A lower bound from overlapping impurity models for a 16-site piece of the square lattice in the Hubbard model

The sites, with one orbital each, lie on a square grid:

 1   2   3   4   5
 6   7       8   9  10  11
                12  13  14
                15  16

The 20 nearest-neighbour bonds are 1–2–3–4–5, 6–7, 8–9–10–11, 12–13–14, 15–16, 1–6, 2–7, 4–8, 5–9, 9–12, 10–13, 11–14, 12–15 and 13–16. The Hamiltonian is H = −t Σ hᵢⱼ + U Σ nᵢ↑nᵢ↓, where hᵢⱼ = Σσ (c†ᵢσ cⱼσ + h.c.) hops along a bond. Here t = 1 and U = 4, so energies are in units of t.

We bound E₀, the lowest energy of this finite lattice model with 16 electrons, by writing H as small impurity models plus free electrons.

Bounds are rounded outwards (lower ones down, upper ones up). Gaps and their percentages come from the printed numbers.

The one-electron levels are ±2.818, ±2.239, ±1.955, ±1.414, ±1.037, ±0.383 and 0 (four times), so 16 free electrons leave an open shell, with four in the four orbitals at 0. The best determinant found, with Sᶻ = 1, gives −8.616 and a matrix-product state of bond dimension 320 gives E₀ ≤ −9.782. The difference, 1.166, serves as the correlation energy.

Let P be the spin-summed density matrix of free electrons at a temperature τ. For τ = 1, the best of seven tried for single sites, the chemical potential is 0.00 and the occupations, each rounded from its full value, are 1.89, 1.81, 1.75, 1.61, 1.48, 1.19, 1.00 (×4), 0.81, 0.52, 0.39, 0.25, 0.19 and 0.11. In P, site i is tied to just one other orbital, its bath fᵢ ∝ Σ Pᵢⱼcⱼ over j ≠ i. Since 4n↑n↓ = 2(n − 1)² + 2(n − 1), we take from H, for each site, the two-orbital piece 2(nᵢ − 1)² − vΣσ(c†ᵢσfᵢσ + h.c.), with fᵢ normalized. What remains has no interaction, and the lowest energies of all the parts add up to a lower bound, although the fᵢ overlap. A piece's lowest energy is 1 − √(1 + 4v²). Below, fᵢ is row i of 100P, rounded and without its smallest entries, for the first of the equivalent sites; v is tuned; and the slack is the piece's mean in the symmetry-averaged trial state less its bound.

sites | fᵢ ∝ | v | energy ≥ | slack
1, 7 | 38c₆ + 36c₂ − 2c₄ | 0.47 | −0.3725 | 0.148
2 | 39c₃ + 36c₁ + 36c₇ − 2c₅ − 2c₈ | 0.7 | −0.7205 | 0.179
3 | 39c₂ + 39c₄ − 5c₆ − 4c₉ | 0.58 | −0.5316 | 0.137
4 | 39c₃ + 36c₅ + 36c₈ − 4c₁₀ − 4c₁₂ − 2c₁ − 2c₇ | 0.76 | −0.8195 | 0.180
5, 8 | 36c₄ + 35c₉ − 3c₁₃ − 2c₂ − 2c₁₁ − 2c₁₅ | 0.43 | −0.3190 | 0.161
6 | 38c₁ + 38c₇ − 5c₃ | 0.6 | −0.5621 | 0.140
9 | 35c₅ + 35c₈ + 34c₁₀ + 34c₁₂ − 6c₁₄ − 6c₁₆ − 4c₃ | 0.81 | −0.9038 | 0.196
10, 12 | 37c₁₁ + 34c₉ + 31c₁₃ − 6c₁₅ − 4c₄ | 0.58 | −0.5316 | 0.184
11, 15 | 39c₁₄ + 37c₁₀ − 6c₁₂ − 4c₁₆ − 2c₅ − 2c₈ | 0.64 | −0.6244 | 0.159
13 | 35c₁₄ + 35c₁₆ + 31c₁₀ + 31c₁₂ − 3c₅ − 3c₈ | 0.7 | −0.7205 | 0.220
14, 16 | 39c₁₁ + 35c₁₃ − 6c₉ − 4c₁₅ | 0.53 | −0.4573 | 0.140

The 16 pieces add up to at least −8.8676. H's one-body matrix less theirs has eigenvalues e = ±0.9731, ±0.5855, ±0.4247, ±0.0969, ±0.0229, ±0.0001 and 0 (four times), and the remainder is Σ e(n − 1) over those orbitals. With 16 electrons Σ e(n − 1) is at least −4.207, so E₀ ≥ −4.207 − 8.8676 = −13.0746. The 16 pieces' slacks add up to 2.636, which is 80% of the 3.2926 between this and the upper bound.

With P unrounded, τ sets how far the baths reach. A piece can also be a bond with its baths (orthogonalized to it and each other), any one-body terms and tuned shares of U. Each bound is found and verified in about 0.3 s for sites and 1.5 s for bonds, and gaps are shares of the correlation energy.

τ | neighbours' share of Σ Pᵢⱼ², i ≠ j | E₀ ≥ from 16 sites | gap | E₀ ≥ from 20 bonds | gap
0.1 | 85% | −14.648 | 417% | −12.339 | 219%
0.2 | 89% | −14.164 | 376% | −12.127 | 201%
0.3 | 91% | −13.731 | 339% | −11.872 | 179%
0.5 | 95% | −13.254 | 298% | −11.453 | 143%
0.7 | 97% | −13.078 | 283% | −11.189 | 121%
1 | 99% | −13.069 | 282% | −10.983 | 103%
2 | 99.9% | −13.332 | 304% | −11.075 | 111%

Without baths, the bounds and gaps are −19.693 (850%) for sites, −17.162 (633%) for bonds, −14.525 (407%) for triples and −12.071 (196%) for connected sets of four. At best, −10.983 ≤ E₀ ≤ −9.782. At other U, the best of those temperatures give:

U | best determinant | E₀ ≤ | τ | E₀ ≥ from sites | gap | τ | E₀ ≥ from bonds | gap
2 | −12.998 | −13.660 | 0.5 | −15.942 | 345% | 0.7 | −14.670 | 153%
8 | −4.799 | −5.904 | 2 | −8.808 | 263% | 2 | −6.813 | 82%